Raising a lower bound with many small moment matrices: the π electrons of the molecule BB=C with its C–H6 and C–H7 bonds stretched to 1.90 Å

The molecule CH₄B₂ (SMILES BB=C, with its heavy atoms numbered from the left), with its C–H6 and C–H7 bonds stretched from 1.08 to 1.90 Å. Bond lengths in Å: B2–C 1.40. We keep 2 electrons in 3 atom-centred combinations of RHF/cc-pVDZ orbitals, and freeze the other 18. They are 1 = p(B1), 2 = p(B2), 3 = p(C).

Let a_p and b_p remove an up and a down electron from orbital p, and E_pq = a_p†a_q + b_p†b_q. Then H = Σ h_pq E_pq + ½ Σ (pq|rs) (E_pq E_rs − δ_qr E_ps) is defined by these rounded integrals, with h_pq = h_qp and (pq|rs) = (qp|rs) = (rs|pq). Any others are set to zero. That can drop small repulsion integrals, apart from their mean field, which we add to h. With that and the rounding, this H is only a model of the active space. Energies are in millihartree.
h11 = −285, h22 = −539, h33 = −678, h12 = −112, h13 = 28, h23 = −144
(11|11) = 501, (11|22) = 272, (11|33) = 167, (22|22) = 507, (22|33) = 316, (33|33) = 619
(12|12) = 4, (23|23) = 7
(11|12) = −7, (11|13) = 3, (11|23) = −7, (22|12) = −8, (22|23) = −7, (33|12) = −7, (33|23) = −13

E₀ is the lowest energy of this finite-basis H for 2 electrons with total spin 0. ⟨H⟩ is linear in the moments γ_pq = ⟨E_pq⟩ and Γ(pq|rs) = ⟨E_pq E_rs⟩ − δ_qr γ_ps, the spin-free one- and two-electron reduced density matrices (RDMs). As H is real, we can take the state to be real, with γ_pq = γ_qp and Γ(pq|rs) = Γ(rs|pq) = Γ(qp|sr). Minimizing ⟨H⟩ over all values of the moments that meet a chosen set of necessary conditions is a semidefinite program, and gives a lower bound (the variational 2-RDM method, or bootstrap).

Our operators are the excitations E_pq, the triplet excitations M_pq = √6 b_p†a_q, the singlet pairs S_pq = b_q a_p + b_p a_q, the triplet pairs T_pq = √6 a_q a_p, the hole pairs S† and T†, and c_p = √2 a_p and c†. The square roots only clear fractions. Averaging a state over all directions of its spin leaves γ and Γ unchanged, so we always do so, for trial states too. Then γ and Γ determine the averages of our operators' products. Normal ordering gives
⟨M_pq†M_rs⟩ = 3δ_pr γ_qs − Γ(qp|rs) − 2Γ(qs|rp)
⟨S_pq†S_rs⟩ = Γ(pr|qs) + Γ(ps|qr)
⟨T_pq†T_rs⟩ = Γ(pr|qs) − Γ(ps|qr)
For holes, add 2δ_pq w_rs + 2δ_rs w_pq − δ_ps w_rq − δ_rq w_ps to each Γ(pq|rs), where w = δ − γ.

The N-representability conditions that we impose are:
- Sum rules, two for the number of electrons and one for the total spin: R = Σ γ_pp − 2, R_pq = Σ_r Γ(pq|rr) − γ_pq and V_pq = Σ_r Γ(pr|rq) − γ_pq are zero.
- Box bounds: 0 ≤ γ_pp ≤ 2, 0 ≤ Γ(pp|qq) ≤ 4, and any other γ is within ±1 and Γ within ±2.
- ⟨A†A⟩ ≥ 0 for each single operator A above.
- The square O†O has ⟨O†O⟩ ≥ 0 for every real combination O of the operators in a chosen basis, so that their moment matrix ⟨A†B⟩ is positive semidefinite. It has a block for each type of operator, and the constant 1 counts as type E. Complete blocks give the P (S, T), Q (S†, T†) and G (E, M) conditions. With only two electrons, P alone would already be exact.

This H is small enough to diagonalize, so we do that first. To make a trial state, we take the main kets of the exact lowest state, and optimize and round their amplitudes. This trial state, which we don't normalize, gives an upper bound. In its kets, pq creates the singlet pair a_p†b_q† + a_q†b_p†, and pp creates a_p†b_p†.
ψ = 50|23⟩ + 36|33⟩ + 30|22⟩ + 18|13⟩ + 8|12⟩
Its energy is U ≈ −1136.413, and its correlation energy, counted from the determinant of its most occupied natural orbitals, is 26. The orbitals hold 0.10, 0.87 and 1.03 electrons. By the gap we mean U minus the lower bound, and by a gain or loss a rise or fall of the lower bound. We also solve with complete blocks beforehand, and use that bound and E₀ to judge our progress and decide when to stop.

We start with an empty basis. The bound is then −1552.

Small matrices are cheaper than large ones, so instead of enlarging that basis we now choose small sets of operators of one type, and require each set's own moment matrix to be positive semidefinite. Sets may overlap. A step can start a new set, extend one, or merge two, and its cost is the number of new entries below the diagonal. At each step we look for moves that would rule out the current minimizer, and shortlist them by cheap estimates that use ψ. We try each candidate by solving again, and keep the one that gains most for its cost. Those that we show or work through are picked afterwards: the best of each sort of move, and a random sample of the others. Choices are made before rounding, and ties or very near ties are broken arbitrarily. Gains, losses and computed bounds follow from the rounded gaps, so a very small gain or loss shows as zero. Moments, matrix entries, weights and other diagnostics are each rounded from unrounded values, so they can disagree in the last digits, or show as zero when small. Numbers are computed in floating point unless they are called proved. Proved bounds are rounded outwards, and the windows between them come from the printed numbers, as do percentages. By the minimizer we mean the optimal moments, taken near their analytic centre if they aren't unique.

The dual solution is a certificate: it writes ⟨H⟩ as the bound plus nonnegative terms, such as weighted squares. A term's slack is its value in ψ, so the slacks add up to the gap and show where the bound, or ψ, falls short. In a tight certificate, an operator's square can therefore have a large weight only if the operator nearly annihilates ψ. A certificate's split into squares isn't unique, so squares that we quote in different places can come from different splits.

Step 1. The gap is 416. We try 22 candidates, and show 3.
Terms with most slack, taking at most one from each block: 238(1 − γ12) has 170; 56(1 + γ13) has 71; 302(1 − γ23) has 41.
The off-diagonal moments that lower the minimizer's energy most, relative to ψ, are γ12 = 1 (0.29 in ψ; coefficient −224 in ⟨H⟩, counting every term with this moment), γ13 = −1 (0.26 in ψ; coefficient 56 in ⟨H⟩), Γ(23|33) = 2 (0.45 in ψ; coefficient −26 in ⟨H⟩) and γ23 = 1 (0.86 in ψ; coefficient −288 in ⟨H⟩).
The minimizer has γ12 = 1 (0.29 in ψ; coefficient −224 in ⟨H⟩). For A = T23† and B = T13†,
⟨A†A⟩ = 6 − 3γ22 − 3γ33 + Γ(22|33) − Γ(23|32) = 0
⟨A†B⟩ = −3γ12 + Γ(12|33) − Γ(13|32) = −3, ⟨B†B⟩ = 6 − 3γ11 − 3γ33 + Γ(11|33) − Γ(13|31) = 3
So O = A + 0.6B has ⟨O†O⟩ = −2.5, against 0.20 in ψ.
candidate | a violated O | ⟨O†O⟩ | in ψ | cost | gain
start {S23, S33} | S33 − 0.8 S23 | −5.1 | 0.01 | 1 | 24
start {T12†, T13†, T23†} | T23† + 0.7 T12† + 0.7 T13† | −8.4 | 0.45 | 3 | 266
start {T13†, T23†} | T23† + 0.6 T13† | −2.5 | 0.20 | 1 | 159
We start {T13†, T23†}.

Step 2. The gap is 257.3. We try 21 candidates, and show 5.
Off the diagonal, the energy is lowered most by γ13 = −1 (0.26 in ψ; coefficient 56 in ⟨H⟩), Γ(23|33) = 2 (0.45 in ψ; coefficient −26 in ⟨H⟩), γ12 = 0.46 (0.29 in ψ; coefficient −224 in ⟨H⟩) and γ23 = 1 (0.86 in ψ; coefficient −288 in ⟨H⟩).
candidate | a violated O | ⟨O†O⟩ | in ψ | cost | gain
add T12† to {T13†, T23†} | T23† + 0.9 T12† + 0.8 T13† | −7.3 | 0.79 | 2 | 107.1
start {M12, M21} | M21 − 0.9 M12 | −8.2 | 2.3 | 1 | 6.2
start {T12†, T13†} | T13† + 0.9 T12† | −0.90 | 0.45 | 1 | 32.7
start {c1, c2, c3} | c1 + 0.9 c3 − 0.8 c2 | −2.4 | 0.26 | 3 | 107.1
start {c1, c3} | c1 + 0.7 c3 | −0.60 | 1.0 | 1 | 22.9
We add T12† to {T13†, T23†}.

Step 3. The gap is 150.2. We try 19 candidates, and show 6.
Terms with most slack: the square of T13† + 0.98 T12† − 0.07 T23† with weight 46 has 24; 12(2 − Γ(23|33)) has 19; the square of S33 with weight 27 has 18.
The minimizer has Γ(11|13) = −2 (0.00 in ψ; coefficient 6 in ⟨H⟩), γ11 = 0.09, γ13 = 0.29, γ33 = 1, Γ(11|11) = 0, Γ(11|33) = 0.09 and Γ(13|31) = 0.09. For O = S13† + 0.8 S11†,
⟨O†O⟩ = [2 − γ11 − γ33 + Γ(11|33) + Γ(13|31)] + 0.64[4 − 4γ11 + 2Γ(11|11)] + 1.6[2Γ(11|13) − 2γ13] = 1.09 + 2.33 − 7.33 = −3.91, against 2.5 in ψ.
candidate | a violated O | ⟨O†O⟩ | in ψ | cost | gain
start {M23, M33} | M23 + 0.8 M33 | −7.4 | 0.41 | 1 | 20.4
start {S11, S22} | S11 + S22 | −8.0 | 0.45 | 1 | 8.0
start {S12, S22} | S12 − S22 | −8.0 | 0.24 | 1 | 4.0
start {S23, S33} | S33 − 0.8 S23 | −5.2 | 0.01 | 1 | 23.7
start {S11†, S13†} | S13† + 0.8 S11† | −3.9 | 2.5 | 1 | 7.8
start {S23†, S33†} | S33† − 0.6 S23† | −1.8 | 2.0 | 1 | 12.2
We start {S23, S33}.

Step 4. The gap is 126.5. We try 18 candidates, and show 5.
Slack in each block or other part of the certificate, leaving out any that rounds to zero: box bounds 51, single operators 22, S 30, T† 24.
The minimizer has Γ(23|33) = 0.05 (0.45 in ψ; coefficient −26 in ⟨H⟩), Γ(22|33) = 0.91 (0.63 in ψ), γ22 = 0.91, γ23 = 0.96, γ33 = 1.00, Γ(23|32) = 0.91 and Γ(33|33) = 0.00. For O = M32 − 0.6 M33,
⟨O†O⟩ = [3γ22 − 2Γ(22|33) − Γ(23|32)] + 0.36[3γ33 − 3Γ(33|33)] − 1.2[3γ23 − 3Γ(23|33)] = 0.00 + 1.08 − 3.28 = −2.20, against 0.01 in ψ.
candidate | a violated O | ⟨O†O⟩ | in ψ | cost | gain
add S22 to {S23, S33} | S22 + S33 | −8.0 | 2.2 | 2 | 14.0
start {E11, E13} | E11 + 0.7 E13 | −1.8 | 1.0 | 1 | 8.3
start {M11, M31} | M11 − M31 | −12 | 0.3 | 1 | 12.0
start {M32, M33} | M32 − 0.6 M33 | −2.2 | 0.01 | 1 | 85.2
start {S22†, S33†} | S22† + S33† | −7.7 | 2.6 | 1 | 14.0
We start {M32, M33}.

Step 5. The gap is 41.3. We try 18 candidates, and show 8.
Slack by part: box bounds 40.0, single operators 0.5, M 0.5, T† 0.3.
Terms with most slack: 7.0(2 + Γ(23|23)) has 16; 6.0(2 + Γ(11|13)) has 12.
Off the diagonal, the energy is lowered most by Γ(12|22) = 2 (0.06 in ψ; coefficient −16 in ⟨H⟩), Γ(23|23) = −2 (0.27 in ψ; coefficient 7 in ⟨H⟩), Γ(11|13) = −2 (0.00 in ψ; coefficient 6 in ⟨H⟩) and Γ(12|12) = −2 (0.00 in ψ; coefficient 4 in ⟨H⟩).
The minimizer has Γ(12|12) = −2 (0.00 in ψ; coefficient 4 in ⟨H⟩), γ11 = 0.11, γ22 = 0.86, Γ(11|11) = 0 and Γ(22|22) = 0.26. For O = S22† + 0.7 S11†,
⟨O†O⟩ = [4 − 4γ22 + 2Γ(22|22)] + 0.49[4 − 4γ11 + 2Γ(11|11)] + 2.8Γ(12|12) = 1.08 + 1.74 − 5.60 = −2.78, against 2.7 in ψ.
candidate | a violated O | ⟨O†O⟩ | in ψ | cost | gain
add M23 to {M32, M33} | M23 − M32 | −10 | 3.6 | 2 | 15.8
start {E12, E21, E22} | E21 − 0.9 E22 + 0.8 E12 | −8.7 | 0.86 | 3 | 11.1
start {S11, S13} | S11 + S13 | −7.8 | 0.16 | 1 | 12.0
start {S11, S22} | S11 + 0.9 S22 | −6.8 | 0.37 | 1 | 8.0
start {S12, S22} | S12 − 0.9 S22 | −6.8 | 0.18 | 1 | 4.0
start {S22, S33} | S22 + S33 | −6.8 | 2.2 | 1 | 11.9
start {S11†, S22†} | S22† + 0.7 S11† | −2.8 | 2.7 | 1 | 4.0
start {S22†, S33†} | S33† + 0.9 S22† | −5.8 | 2.3 | 1 | 11.3
We start {S11, S13}.

Step 6. The gap is 29.34. We try 20 candidates, and show 6.
candidate | a violated O | ⟨O†O⟩ | in ψ | cost | gain
add M23 to {M32, M33} | M23 − M32 | −10 | 3.6 | 2 | 15.82
add S22 to {S11, S13} | S11 + 0.9 S22 | −6.8 | 0.37 | 2 | 7.99
start {E12, E22} | E12 − 0.9 E22 | −1.8 | 1.7 | 1 | 2.03
start {M12, M21} | M21 − 0.8 M12 | −7.6 | 1.9 | 1 | 6.76
start {S22, S33} | S22 + S33 | −6.8 | 2.2 | 1 | 11.97
start {S22†, S33†} | S33† + 0.9 S22† | −5.8 | 2.3 | 1 | 11.37
We start {S22, S33}.

Step 7. The gap is 17.37. We try 21 candidates, and show 7.
The minimizer has Γ(11|12) = −1.05 (0.00 in ψ; coefficient −14 in ⟨H⟩), γ11 = 0.11, Γ(11|11) = 0, Γ(11|22) = 0 and Γ(12|21) = 0. For O = M11 − M21,
⟨O†O⟩ = [3γ11 − 3Γ(11|11)] + [3γ11 − 2Γ(11|22) − Γ(12|21)] + 6Γ(11|12) = 0.33 + 0.33 − 6.30 = −5.64, against 0.54 in ψ.
candidate | a violated O | ⟨O†O⟩ | in ψ | cost | gain
merge {S11, S13} and {S22, S33} | S11 + 0.9 S22 + 0.1 S33 | −6.9 | 0.47 | 4 | 7.99
add S22 to {S11, S13} | S11 + 0.9 S22 | −6.8 | 0.37 | 2 | 7.99
start {E12, E21, E22} | E21 − 0.9 E22 + 0.8 E12 | −8.7 | 0.86 | 3 | 11.13
start {M11, M21} | M11 − M21 | −5.6 | 0.54 | 1 | 0.00
start {M12, M21} | M21 − 0.8 M12 | −7.6 | 1.9 | 1 | 6.77
start {S11, S22} | S11 + 0.9 S22 | −6.8 | 0.37 | 1 | 7.99
start {S11†, S22†} | S22† + 0.7 S11† | −2.8 | 2.7 | 1 | 4.07
We start {S11, S22}.

Step 8. The gap is 9.38. We try 19 candidates, and show 5.
The minimizer has Γ(12|22) = 2 (0.06 in ψ; coefficient −16 in ⟨H⟩), Γ(11|22) = 0, Γ(12|21) = 0 and Γ(22|22) = 0.26. For O = S12 − 0.9 S22,
⟨O†O⟩ = [Γ(11|22) + Γ(12|21)] + 1.62Γ(22|22) − 3.6Γ(12|22) = 0.00 + 0.42 − 7.20 = −6.78, against 0.18 in ψ.
candidate | a violated O | ⟨O†O⟩ | in ψ | cost | gain
add S12 to {S22, S33} | S12 − 0.9 S22 | −6.8 | 0.18 | 2 | 4.00
start {E12, E22} | E12 − 0.9 E22 | −1.8 | 1.7 | 1 | 2.03
start {M12, M21, M22} | M22 + 0.8 M21 + 0.7 M12 | −13 | 4.2 | 3 | 3.02
start {M31, M32} | M31 − 0.9 M32 | −4.5 | 0.31 | 1 | 0.00
start {S12, S22} | S12 − 0.9 S22 | −6.8 | 0.18 | 1 | 4.00
We start {S12, S22}.

Step 9. The gap is 5.38. We try 19 candidates, and show 9.
Slack by part: M 0.5, S 4.6, T† 0.3.
Off the diagonal, the energy is lowered most by Γ(23|23) = −0.29 (0.27 in ψ; coefficient 7 in ⟨H⟩), γ12 = 0.302 (0.286 in ψ; coefficient −224 in ⟨H⟩), Γ(11|12) = 0.20 (0.00 in ψ; coefficient −14 in ⟨H⟩) and γ23 = 0.871 (0.864 in ψ; coefficient −288 in ⟨H⟩).
candidate | a violated O | ⟨O†O⟩ | in ψ | cost | gain
merge {S23, S33} and {S11, S22} | S33 + 0.9 S22 − 0.8 S23 + 0.01 S11 | −1.4 | 0.27 | 4 | 0.00
merge {S11, S22} and {S12, S22} | S11 − S12 | −0.79 | 0.032 | 1 | 0.00
add M23 to {M32, M33} | M32 − 0.8 M23 − 0.8 M33 | −2.2 | 0.45 | 2 | 3.84
add S22 to {S23, S33} | S33 + 0.9 S22 − 0.8 S23 | −1.4 | 0.27 | 2 | 0.00
add S12 to {S11, S13} | S11 − S12 | −0.79 | 0.032 | 2 | 0.00
add S12 to {S11, S22} | S11 − S12 | −0.79 | 0.032 | 2 | 0.00
start {M21, M22} | M21 − 0.5 M22 | −0.12 | 0.049 | 1 | 0.73
start {M22, M23, M32} | M23 − 0.9 M22 − 0.9 M32 | −2.7 | 0.37 | 3 | 3.95
start {S23†, S33†} | S33† + 0.6 S23† | −0.038 | 0.013 | 1 | 0.68
We add M23 to {M32, M33}.

Step 10. The gap is 1.538. We try 18 candidates, and show 6.
The minimizer has Γ(12|22) = 0.005 (0.06 in ψ; coefficient −16 in ⟨H⟩), γ12 = 0.306 (0.286 in ψ; coefficient −224 in ⟨H⟩), γ11 = 0.111, γ22 = 0.86, Γ(11|22) = 0.000, Γ(12|21) = 0.00 and Γ(22|22) = 0.25. For O = M21 − 0.5 M22,
⟨O†O⟩ = [3γ11 − 2Γ(11|22) − Γ(12|21)] + 0.25[3γ22 − 3Γ(22|22)] − [3γ12 − 3Γ(12|22)] = 0.333 + 0.458 − 0.903 = −0.112, against 0.049 in ψ.
candidate | a violated O | ⟨O†O⟩ | in ψ | cost | gain
merge {S11, S13} and {S12, S22} | S11 − S12 + 0.02 S22 | −0.80 | 0.027 | 4 | 0.000
merge {S11, S22} and {S12, S22} | S11 − S12 | −0.80 | 0.032 | 1 | 0.000
add M31 to {M23, M32, M33} | M31 − 0.6 M32 | −0.46 | 0.093 | 3 | 0.000
add S12 to {S11, S22} | S11 − S12 | −0.80 | 0.032 | 2 | 0.000
start {M11, M21} | M11 + M21 | −0.54 | 0.54 | 1 | 0.000
start {M21, M22} | M21 − 0.5 M22 | −0.11 | 0.049 | 1 | 0.665
We start {M21, M22}.

Step 11. The gap is 0.873. We try 19 candidates, and show 9.
candidate | a violated O | ⟨O†O⟩ | in ψ | cost | gain
merge {S11, S13} and {S12, S22} | S11 − S12 + 0.1 S22 | −0.64 | 0.013 | 4 | 0.000
merge {S11, S22} and {S12, S22} | S11 − S12 | −0.62 | 0.032 | 1 | 0.000
add M31 to {M23, M32, M33} | M31 − 0.6 M32 | −0.48 | 0.093 | 3 | 0.000
add M12 to {M21, M22} | M21 − 0.4 M22 − 0.03 M12 | −0.0018 | 0.0087 | 2 | 0.046
add M33 to {M21, M22} | M21 − 0.9 M22 − 0.6 M33 | −0.44 | 0.13 | 2 | 0.000
add S11 to {S12, S22} | S11 − S12 | −0.62 | 0.032 | 2 | 0.000
start {E11, E12, E21} | E11 − 0.5 E21 − 0.4 E12 | −0.25 | 0.039 | 3 | 0.000
start {S12, S13} | S12 − 0.8 S13 | −0.30 | 0.021 | 1 | 0.000
start {S23†, S33†} | S33† + 0.6 S23† | −0.0030 | 0.013 | 1 | 0.012
We add M12 to {M21, M22}.

Step 12. The gap is 0.827. We try 18 candidates, and show 5.
candidate | a violated O | ⟨O†O⟩ | in ψ | cost | gain
merge {S11, S13} and {S12, S22} | S11 − S12 + 0.1 S22 | −0.64 | 0.013 | 4 | 0.000
add M31 to {M23, M32, M33} | M31 − 0.6 M32 | −0.48 | 0.093 | 3 | 0.000
add M11 to {M12, M21, M22} | M21 + 0.7 M11 − 0.3 M22 | −0.49 | 0.17 | 3 | 0.000
add S12 to {S11, S22} | S11 − S12 | −0.62 | 0.032 | 2 | 0.000
start {S23†, S33†} | S33† + 0.6 S23† | −0.0022 | 0.013 | 1 | 0.006
We start {S23†, S33†}.

We stop here, because our limited search finds no candidate that gains much for its cost, though a wider one might. We end with 9 sets and 15 entries, for which the bound is −1137.234 and the gap is 0.821:
set | loss if removed
M23, M32, M33 | 14.06
M12, M21, M22 | 0.075
S23, S33 | 31.2
S11, S13 | 12.00
S22, S33 | 0.000
S11, S22 | 0.001
S12, S22 | 0.931
S23†, S33† | 0.006
T12†, T13†, T23† | 73.4
Merging all the sets of each type would take 34 entries and leave a gap of 0.097.

Completing every block, which gives all of P, Q and G, would leave a gap of 0.097. Adding the T1 and T2 conditions as well, ⟨O†O + OO†⟩ ≥ 0 for every cubic O, would leave 0.097.

For a proof in whole numbers, we take the conditions that we chose, and leave out operators or split blocks wherever that loses little. We then search for whole numbers near their sum-of-squares certificate for 400⟨H⟩, by lattice reduction and simulated annealing, having found nothing good enough for 10⟨H⟩, 20⟨H⟩, 40⟨H⟩ or 100⟨H⟩. Each Gram matrix Z below is given by its lower triangle. It is positive semidefinite, since in Gaussian elimination every pivot is positive, and so Σ Z_AB ⟨A†B⟩ ≥ 0.

M32: 30798
M33: −18266 10834
M23: −467 278 9
Pivots: 30798, 0.61, 0.19

M21: 9825
M22: −3760 1439
M12: −267 102 8
Pivots: 9825, 0.06, 0.19

S33: 39144
S23: −28182 20290
Pivots: 39144, 0.17

S11: 43555
S13: 600 11
Pivots: 43555, 2.7

S12: 24054
S22: −5687 1345
Pivots: 24054, 0.44

T23†: 24246
T13†: 12106 6047
T12†: 3734 1867 578
Pivots: 24246, 2.5, 0.19

Sum rules: −134836 R + 10549 R11 − 29812 R12 + 7468 R13 + 93285 R22 − 9334 R23 + 50193 R33 − 21785 V11 + 24212 V12 − 7468 V13 + 9742 V22 + 3734 V23 + 27821 V33
Subtract the averages of all these from 400⟨H⟩. For example, these coefficients of 400⟨H⟩ split as follows:
γ12: −89600 = −22560 (M) − 72636 (T†) + 5600 (sum rules) − 4 (remainder)
γ13: 22400 = 22404 (T†) − 4 (remainder)
γ23: −115200 = −109596 (M) − 11202 (T†) + 5600 (sum rules) − 2 (remainder)
Γ(11|23): −5600 = 3734 (T†) − 9334 (sum rules)
Γ(12|22): −6400 = 21948 (M) − 22748 (S) − 5600 (sum rules)
Γ(12|33): −5600 = 24212 (T†) − 29812 (sum rules)
Γ(22|23): −5600 = −5600 (sum rules)
Γ(23|23): 2800 = 2802 (M) − 2 (remainder)
Γ(23|32): 2800 = −30807 (M) + 20290 (S) − 24246 (T†) + 37563 (sum rules)
Γ(23|33): −10400 = 107928 (M) − 112728 (S) − 5600 (sum rules)
The remainder is −454898 − 4γ12 − 4γ13 − 2γ23 + 24326Γ(11|11) − 2Γ(12|12) − 2Γ(23|23), which by the box bounds is at least −454916.
So E₀ ≥ −454916/400. The computed bound was −1137.234, so this shorter proof gives up 0.056.

With the trial state, we have proved −1137.290 ≤ E₀ ≤ −1136.412, a window of 0.878, or 3.4% of ψ's correlation energy. Our earlier diagonalization gave E₀ ≈ −1136.510, so the lower bound is off by 0.780 and the upper by 0.098.